A particle on a graph of eight sites and eight bonds with two leads

A particle hops with amplitude −1 along the bonds 1–2, 2–3, 2–4, 3–5, 4–6, 5–7, 6–7, 7–8, and along semi-infinite chains: one at site 6 and one at site 7. The graph's sites have energies ε, and the chains' sites 0. Is the bottom of the spectrum, E₀, a bound state below the band edge −2?
  (a) ε = (−1, 0, 0, 0, 0, 0, −1, 0)
  (b) ε = (−1, −1, 1, −1, 1, 0, −1, −1)
  (c) ε = (2, 2, 1, 0, 0, 2, 0, 0)
  (d) ε = (0, 0, 0, 0, 0, 0, 0, 0)

Bounds are rounded outwards (lower ones down, upper ones up). Percentages come from the rounded numbers as printed.

(a) No hopping is positive, so for any positive ψ, H minus the ratios Hψ/ψ is a sum of squares. The least ratio is therefore a lower bound, even if ψ is not normalizable. Let ψ change by a factor x with each step out along a chain, where the ratio is then −x − 1/x. With x = 5/12 and ψ = (5, 8, 8, 9, 13, 16, 28, 10), Hψ on the graph is
  −5 − 8 = −13, −5 − 8 − 9 = −22, −8 − 13 = −21, −8 − 16 = −24, −8 − 28 = −36, −9 − 28 − 20/3 = −131/3, −28 − 13 − 16 − 10 − 35/3 = −236/3, −28
The least ratio is −59/21 there and −169/60 outside, so E₀ ≥ −169/60 ≥ −2.8167.

For an upper bound, take x = 3/7 and ψ = (1, 2, 2, 2, 4, 4, 8, 3). A chain at site i has the amplitudes ψᵢx, ψᵢx², …, which add ψᵢ²x²/(1 − x²) to the squared norm and −2ψᵢ²x/(1 − x²) to the energy. Over the chains Σψᵢ² = 80, so ⟨H⟩ = [−2(2 + 4 + 4 + 8 + 8 + 32 + 32 + 24) − 1 − 64 − 80·(21/20)]/[118 + 80·(9/40)] = −377/136 ≤ −2.7720. As that is below −2, the particle binds.

Hence −2.8167 ≤ E₀ ≤ −2.7720, a gap of 5.8% of the trial state's binding energy (2.772 − 2 = 0.772). Numerically (uncertified) E₀ ≈ −2.7785, so the lower bound has 85% of the slack.

(b) With x = 2/5 and ψ = (11, 21, 8, 21, 10, 20, 29, 15), Hψ is
  −11 − 21 = −32, −21 − 11 − 8 − 21 = −61, 8 − 21 − 10 = −23, −21 − 21 − 20 = −62, 10 − 8 − 29 = −27, −21 − 29 − 8 = −58, −29 − 10 − 20 − 15 − 58/5 = −428/5, −15 − 29 = −44
The least ratio is −62/21 there and −29/10 outside, so E₀ ≥ −62/21 ≥ −2.9524.

For an upper bound, take x = 2/5 and ψ = (3, 6, 2, 6, 3, 6, 9, 5). Over the chains Σψᵢ² = 117, so ⟨H⟩ = [−2(18 + 12 + 36 + 6 + 36 + 27 + 54 + 45) − 9 − 36 + 4 − 36 + 9 − 81 − 25 − 117·(20/21)]/[236 + 117·(4/21)] = −2637/904 ≤ −2.9170. As that is below −2, the particle binds.

Hence −2.9524 ≤ E₀ ≤ −2.9170, a gap of 3.9% of the trial state's binding energy (2.917 − 2 = 0.917). Numerically E₀ ≈ −2.9201, so the lower bound has 91% of the slack.

(c) With x = 7/10 and ψ = (1, 4, 7, 7, 18, 11, 30, 14), Hψ is
  2 − 4 = −2, 8 − 1 − 7 − 7 = −7, 7 − 4 − 18 = −15, −4 − 11 = −15, −7 − 30 = −37, 22 − 7 − 30 − 77/10 = −227/10, −18 − 11 − 14 − 21 = −64, −30
The least ratio is −15/7 there and −149/70 outside, so E₀ ≥ −15/7 ≥ −2.1429.

For an upper bound, take x = 5/7 and ψ = (0, 1, 2, 2, 5, 3, 8, 4). Over the chains Σψᵢ² = 73, so ⟨H⟩ = [−2(2 + 2 + 10 + 6 + 40 + 24 + 32) + 2 + 4 + 18 − 73·(35/12)]/[123 + 73·(25/24)] ≤ −2.1147. As that is below −2, the particle binds.

Hence −2.1429 ≤ E₀ ≤ −2.1147, a gap of 25% of the trial state's binding energy (2.1147 − 2 = 0.1147). Numerically E₀ ≈ −2.1182, so the lower bound has 88% of the slack.

(d) With x = 6/11 and ψ = (6, 14, 13, 15, 16, 22, 26, 11), Hψ is
  −14, −6 − 13 − 15 = −34, −14 − 16 = −30, −14 − 22 = −36, −13 − 26 = −39, −15 − 26 − 12 = −53, −16 − 22 − 11 − 156/11 = −695/11, −26
The least ratio is −39/16 there and −157/66 outside, so E₀ ≥ −39/16 = −2.4375.

For an upper bound, take x = 1/2 and ψ = (2, 4, 3, 4, 4, 6, 7, 3). Over the chains Σψᵢ² = 85, so ⟨H⟩ = [−2(8 + 12 + 16 + 12 + 24 + 28 + 42 + 21) − 85·(4/3)]/[155 + 85·(1/3)] = −659/275 ≤ −2.3963. As that is below −2, the particle binds.

Hence −2.4375 ≤ E₀ ≤ −2.3963, a gap of 10% of the trial state's binding energy (2.3963 − 2 = 0.3963). Numerically E₀ ≈ −2.4032, so the lower bound has 83% of the slack.